Ising model on the body-centred tetragonal lattice, with J₁, J₂, W and h

The infinite body-centred tetragonal lattice consists of the integer points (x, y, z) with all three coordinates even or all odd, with metric R² = x² + y² + 3z². Each site has a spin σ = ±1, and H = Σ J σᵢσⱼ + Σ W σᵢσⱼσₖ − Σ h σᵢ, counting each pair once, with couplings labelled by symmetry class. W acts on every image of the right triangle (0,0,0), (2,0,0), (0,2,0) (4 per site).

class | R² | example | pairs per site
1 | 4 | (0,0,0) to (2,0,0) | 2
2 | 5 | (0,0,0) to (1,1,1) | 4

Bound the ground-state energy per site, E₀, for (J₁, J₂, W, h) = (3, 2, −1, 9), (3, 1, 1, 10) and (3, 3, −1, 6).

With spatial averages M = ⟨σ⟩, C = ⟨σᵢσⱼ⟩ and T = ⟨σᵢσⱼσₖ⟩, the energy per site is E = 2J₁C₁ + 4J₂C₂ + 4WT − hM. An inequality that holds in every state of a small cluster can be averaged over all the cluster's symmetry images. That makes it a linear constraint on these moments in any configuration, periodic or not. Below, a, b, c, … are the values on a cluster's sites, in order, and brackets give the classes of their pairs. Each step adds a constraint that the last optimum violates, and minimizes E again. The steps were picked from a wider search, with the final certificate known.

For (3, 2, −1, 9), E = −9M + 6C₁ + 8C₂ − 4T. Term by term, E ≥ −27 at the moments (M, C₁, C₂, T) = (1, −1, −1, 1).
On the pair a (0,0,0), b (1,1,1) [in class 2], L₁ = ⟨(1−a)(1−b)⟩ = 1 − 2M + C₂ ≥ 0. It was −2 at the last optimum; now linear programming gives E ≥ −18 at (0, −1, −1, 1).
On the triangle a (0,0,0), b (2,0,0), c (1,1,1) [ab in class 1; ac, bc in 2], ⟨(a+b+c)²⟩ = 3 + 2C₁ + 4C₂ ≥ 1, as the sum is odd, so L₂ = 1 + C₁ + 2C₂ ≥ 0. It was −2; now E ≥ −29/2 at (1/2, −1, 0, 1).
On (0,0,0), (2,0,0) [in class 1], L₃ = ⟨(1−a)(1−b)⟩ = 1 − 2M + C₁ ≥ 0. It was −1; now E ≥ −35/3 at (1/3, −1/3, −1/3, 1).
On (0,0,0), (2,0,0), (0,2,0), add these lines, whose means follow the arrows:
  −(b + c) → −2M
  ab + ac → 2C₁
  −2abc → −2T
Over 2³ states the least sum is −2, so L₄ = 1 − M + C₁ − T ≥ 0. It was −2/3; now E ≥ −47/5 at (1/5, 1/5, −3/5, 1).
On the tetrahedron a (0,0,0), b (2,0,0), c (1,−1,1), d (1,1,1) [ab, cd in 1; ac, ad, bc, bd in 2], ⟨(a+b+c+d−1)²⟩ = 5 − 8M + 4C₁ + 8C₂ ≥ 1, so L₅ = 1 − 2M + C₁ + 2C₂ ≥ 0. It was −2/5; now E ≥ −8 at (0, 0, −1/2, 1).
On the square a (0,0,0), b (2,0,0), c (0,2,0), d (2,2,0), add:
  ab + ac + bd + cd → 4C₁
  −2(abc + abd + acd + bcd) → −8T
Over 2⁴ states the least sum is −4, so L₆ = 1 + C₁ − 2T ≥ 0. It was −1; now E ≥ −13/2 at (1/2, 0, 0, 1/2).
The certificate is E + 13/2 = (1/2)L₁ + (1/4)L₃ + (15/4)L₅ + 2L₆, in which no term is negative. From above, a search of periodic cells suggests σ = −1 only where x + y + z ≡ 0 mod 4 (4-site cell). Per cell 4 of 8 and 8 of 16 pairs are antiparallel, which matches the optimum, so E₀ = −13/2.
Relative to the ordering energy (a uniformly random configuration’s energy minus this one’s), 13/2, the gap went 315%, 177%, 123%, 79%, 45%, 23%, 0, and dropping one constraint reopens it to 7.7% (L₁), 38% (L₅) or 23% (L₆). Dropping just L₃ costs nothing. For general couplings the multipliers are (h − 4J₁ − 4W)/2 on L₁, (4J₁ − 8J₂ + 4W + h)/4 on L₃, (4J₁ + 8J₂ + 4W − h)/4 on L₅ and −2W on L₆. Varying h alone, the proof holds for 8 ≤ h ≤ 24. Below 8 the structure is beaten by σ = −1 only where x − y ≡ 0 mod 4 (2-site cell), with moments (0, −1, 0, 0). Above 24 it is beaten by σ = +1 everywhere, with moments (1, 1, 1, 1).

For (3, 1, 1, 10), E = −10M + 6C₁ + 4C₂ + 4T. With L₁ to L₆, E ≥ −10 at (0, −1, 0, −1).
On the sites of L₄, add:
  b + c → 2M
  ab + ac → 2C₁
  2abc → 2T
Over 2³ states the least sum is −2, so L₇ = 1 + M + C₁ + T ≥ 0. It was −1; now E ≥ −28/3 at (1/3, −1/3, 0, −1).
On the sites of L₆, add:
  ab + ac + bd + cd → 4C₁
  2(abc + abd + acd + bcd) → 8T
Over 2⁴ states the least sum is −4, so L₈ = 1 + C₁ + 2T ≥ 0. It was −4/3; now E ≥ −7 at (1/2, 0, 0, −1/2).
On a (0,0,0), b (2,0,0), c (0,2,0), d (2,2,0), e (1,1,1), add:
  −4(a + b + c + d) − 8e → −24M
  ab + ac + bd + cd → 4C₁
  4(ae + be + ce + de) → 16C₂
  2(abc + abd + acd + bcd) → 8T
Over 2⁵ states the least sum is −12, so L₉ = 3 − 6M + C₁ + 4C₂ + 2T ≥ 0. It was −1; now E ≥ −20/3 at (1/3, −1/3, 0, −1/3).
The certificate is E + 20/3 = (8/3)L₃ + (4/3)L₅ + (5/3)L₈ + (1/3)L₉. Take σ = −1 only where x + y + z ≡ 0 mod 3 (3-site cell). Per cell 4 of 6 and 6 of 12 pairs are antiparallel, which matches the optimum, so E₀ = −20/3.
Relative to the ordering energy, 20/3, the gap went 50%, 40%, 5.0%, 0, and dropping one constraint reopens it to 40% (L₃), 8.0% (L₅), 20% (L₈) or 5.0% (L₉). As C₂ = −(1/2)L₃ + (1/2)L₅, any configuration within ε of E₀ has −(3/16)ε ≤ C₂ ≤ (3/8)ε.

For (3, 3, −1, 6), E = −6M + 6C₁ + 12C₂ − 4T. With L₁ to L₉, E ≥ −10 at (0, 1, −1, 1).
On the octahedron a (0,0,0), b (2,0,0), c (0,2,0), d (1,−1,1), e (−1,1,1), f (1,1,1), add:
  −(b + c + d + e) → −4M
  2(ab + ac + df + ef) → 8C₁
  3(bd + ce) + 2(ad + ae + af + bf + cf) → 16C₂
  −2(abc + def) → −4T
Over 2⁶ states the least sum is −8, so L₁₀ = 2 − M + 2C₁ + 4C₂ − T ≥ 0. It was −1; now E ≥ −15/2 at (1/4, 1/2, −1/2, 3/4).
The certificate is E + 15/2 = (3/2)L₁ + (1/4)L₅ + (3/4)L₆ + (5/2)L₁₀. Take σ = −1 only at (0,0,0), (2,0,0), (0,2,0), with periods (4,0,0), (0,4,0), (2,2,2) (8-site cell). Per cell 4 of 16 and 24 of 32 pairs are antiparallel, which matches the optimum, so E₀ = −15/2.
Relative to the ordering energy, 15/2, the gap went 33%, 0, and dropping one constraint reopens it to 6.7% (L₁), 1.3% (L₅), 6.7% (L₆) or 33% (L₁₀). The simpler choice of σ = −1 only where x ≡ 0 mod 2 (2-site cell) has moments (0, 1, −1, 0), so the certificate's nonzero term is L₆ = 2, and it lies (3/4)·2 = 3/2 above the lower bound.

The searches whose results were kept took 1 s.